A particle in a convex hexagon

The vertices are A(0, 0), B(2, 0), C(4, 1), D(4, 3), E(2, 4) and F(0, 1). Bound the lowest eigenvalue λ of the continuum −∇² with hard walls.

Bounds are rounded outwards (lower ones down, upper ones up), and mean energies are rounded up. Gaps and errors come from the printed bounds.

Each side has a linear function d that vanishes on it, and a point's distance from it is d/|∇d|.

side | function | length | value at (5/2, 2) | length/distance
AB | d₁ = y | 2 | 2 | 1
BC | d₂ = 2y + 2 − x | √5 | 7/2 | 10/7
CD | d₃ = 4 − x | 2 | 3/2 | 4/3
DE | d₄ = 10 − x − 2y | √5 | 7/2 | 10/7
EF | d₅ = 3x + 2 − 2y | √13 | 11/2 | 26/11
FA | d₆ = x | 1 | 5/2 | 2/5

The area is S = 11, the perimeter P = 13.0777, and the last column adds up to Q = 7.9541. As d₂ + 2d₃ + d₅ = 12, the inradius is R ≤ 12/(√5 + 2 + √13) ≤ 1.531. With j = 2.4048255… the first zero of J₀, the classical inequalities for convex regions give:

name | inequality | bound
Hersch | λ ≥ (π/2R)² | 1.052
Makai | λ ≥ (πP/4S)² | 0.8718
Faber–Krahn | λ ≥ πj²/S | 1.651
Pólya–Szegő | λ ≤ j²Q/2S | 2.091
Pólya | λ ≤ (πP/2S)² | 3.488

Next, |∇ψ|² = (1/21)(∂xψ + 3∂yψ)² + (11/56)(2∂xψ − ∂yψ)² + (1/24)(2∂xψ + 3∂yψ)². The longest chords in these directions are (4/3)×(1, 3) (between E and (2/3, 0)), (3/2)×(2, −1) (between C and (1, 5/2)) and (5/4)×(2, 3) (between A and (5/2, 15/4)). On a chord t×v, the squared derivative along v costs at least π²/t², so λ ≥ π²(3/112 + 11/126 + 2/75) ≥ 1.389.

Barta's bound is the infimum of −∇²φ/φ for a positive φ. With φ = d₁^0.4 d₂^0.6 d₃^0.6 d₄^0.7 d₅^0.9 d₆^0.1 that ratio is

0.24/d₁² + 1.2/d₂² + 0.24/d₃² + 1.05/d₄² + 1.17/d₅² + 0.09/d₆² − 0.96/(d₁d₂) + 1.12/(d₁d₄) + 1.44/(d₁d₅) − 0.72/(d₂d₃) + 2.52/(d₂d₄) + 7.56/(d₂d₅) + 0.12/(d₂d₆) − 0.84/(d₃d₄) + 3.24/(d₃d₅) + 0.12/(d₃d₆) − 1.26/(d₄d₅) + 0.14/(d₄d₆) − 0.54/(d₅d₆).

Exact Bernstein coefficients on 13 triangles show it to be at least 1.2. At (2.5, 1.9), where d = (1.9, 3.3, 1.5, 3.7, 5.7, 2.5), it is 1.204. This bound is below Faber–Krahn's.

Crouzeix–Raviart elements prove λ₂ ≥ 3.82, so Temple's bound is mean − variance/(3.82 − mean). The trial states are d₁d₂d₃d₄d₅d₆ times a polynomial. The mean energy and variance below belong to the polynomial that is best for Temple, and Rayleigh's upper bound has its own.

degree | terms | mean | variance | Temple | Rayleigh | gap/Rayleigh | time
0 | 1 | 1.995 | 0.963 | 1.467 | 1.995 | 26% | 7 ms
1 | 3 | 2.065 | 0.957 | 1.519 | 1.919 | 21% | 9 ms
2 | 6 | 2.148 | 0.883 | 1.619 | 1.897 | 15% | 10 ms
4 | 15 | 2.1433 | 0.695 | 1.728 | 1.881 | 8.1% | 20 ms
6 | 28 | 2.173 | 0.643 | 1.782 | 1.876 | 5.0% | 30 ms
8 | 45 | 2.181 | 0.6128 | 1.807 | 1.8743 | 3.6% | 50 ms

Lehmann–Goerisch with 726 quintic finite-element functions gives 1.872796 ≤ λ ≤ 1.872798. Measured from the latter, Temple's error at degree 8 is about 44 times Rayleigh's. At B, with 153.4°, ψ grows as r^1.17, but these polynomials as r².